Rydberg blockade on an 11-site fragment of the face-centred cubic lattice, at detuning Δ = 0

Among 11 atoms, the blockaded pairs are the path 7–8–…–11, 1–2, 1–4, 1–5, 1–6, 2–3, 2–5, 2–6, 3–6, 4–5, 4–7, 4–8, 5–6, 5–8, 7–9, 7–10, 8–10, 9–11. No such pair may be doubly excited. In units of half the Rabi frequency, H = −Σ σˣᵢ − Δk on the allowed configurations, where k counts excited atoms and Δ = 0. Bound the lowest energy E₀.

Bounds, including those on Hψ/ψ, ⟨k⟩ and the cliques' levels, are rounded outwards (lower ones down, upper ones up). Widths come from the printed bounds.

Keeping the blockade only inside the cliques {1,2,5,6}, {3}, {4,7,8}, {9,10,11} enlarges the space, which can only lower the energy. Each clique is then a superatom whose drive grows as √size, with lowest level −√4 = −2, −√3 > −1.733 and −√1 = −1, so E₀ ≥ −2 − 2×1.733 − 1 = −6.466.

Off-diagonal elements are ≤ 0, so E₀ ≥ min Hψ/ψ for any ψ > 0 (Barta). The N(k) configurations with k excitations leave at most F(k) atoms free to be excited. Take ψ = 0.6ᵏ. Then Hψ/ψ (last column) is lowest for an excited set that leaves the most free:
k | N | such a set | its free atoms | F | −k/0.6 − 0.6F ≥
0 | 1 | {} | {1…11} | 11 | −6.6
1 | 11 | {3} | {1,4,5,7…11} | 8 | −6.47
2 | 34 | {1,3} | {7…11} | 5 | −6.34
3 | 27 | {1,3,11} | {7,8} | 2 | −6.2
4 | 3 | {1,3,7,11} | {} | 0 | −6.67
So this ψ gives E₀ ≥ −6.67. From above, ψ = 0.5ᵏ weights the rows by N×0.25ᵏ ≈ 1, 2.75, 2.13, 0.422, 0.0117. The unrounded weights give ⟨k⟩ ≥ 1.3176, so E₀ ≤ −(2/0.5)⟨k⟩ ≤ −5.27.

Now let ψ be any function of k. Barta gives E₀ ≥ −6.38 if every ratio r(k) = ψ(k+1)/ψ(k) has F(k)r(k) ≤ 6.38 − k/r(k−1). Rounding each down:
  r(0) = 6.38/11 → 0.58
  r(1) = (6.38 − 1/0.58)/8 → 0.581
  r(2) = (6.38 − 2/0.581)/5 → 0.587
  r(3) = (6.38 − 3/0.587)/2 → 0.634
and finally 6.38 − 4/0.634 ≈ 0.071 ≥ 0. This is a tridiagonal eigenproblem with squared off-diagonals (k+1)F(k) = 11, 16, 15, 8. Rayleigh's upper bound replaces F(k) by its mean (k+1)N(k+1)/N(k), giving 11, 2²×34/11 ≈ 12.4, 3²×27/34 ≈ 7.15, 4²×3/27 ≈ 1.78.

Or each excited atom brings its own factor:
atoms | neighbours | factor | true occupation ≈
3, 11 | 3: {2,6} | 0.78 | 0.30
1, 7 | 1: {2,4,5,6} | 0.55 | 0.16
2, 6, 9, 10 | 2: {1,3,5,6} | 0.44 | 0.07
4 | 4: {1,5,7,8} | 0.62 | 0.11
5, 8 | 5: {1,2,4,6,8} | 0.55 | 0.10
Of the 76 configurations, none is worse than the first of these three:
  {3,5,7,11} excited, none free: −2/0.78 − 2/0.55 ≥ −6.201
  {1,3,7,11} excited, none free: −2/0.55 − 2/0.78 ≥ −6.201
  {2,4,9} excited, none free: −2/0.44 − 1/0.62 ≥ −6.159
So E₀ ≥ −6.201, against −6.67 with one factor.

Barta's and Rayleigh's bounds, each optimized separately, with parameters counted after symmetry and widths relative to the 5.4154 that driving provably gains:
  ψ(k), from the two tridiagonal eigenvalues (4 parameters): [−6.3735, −5.2912], 20%
  a factor per excited atom (5 parameters): [−6.1621, −5.3916], 14%
  × a function of k (8 parameters): [−5.7803, −5.3988], 7.0%
  × a factor per free atom (12 parameters): [−5.4647, −5.4143], 0.93%
  × second-neighbour pair factors (14 parameters): [−5.4509, −5.4144], 0.67%
  eigenvector (all 76 configurations): [−5.4155, −5.4154]

Elsewhere ψ(k) gives [−2.37, −2.22] at Δ = −4, [−11.27, −9.38] at Δ = 2 and [−80.40, −80.08] at Δ = 20. For large Δ the ends approach −4Δ − 8/Δ and −4Δ − 1.78/Δ.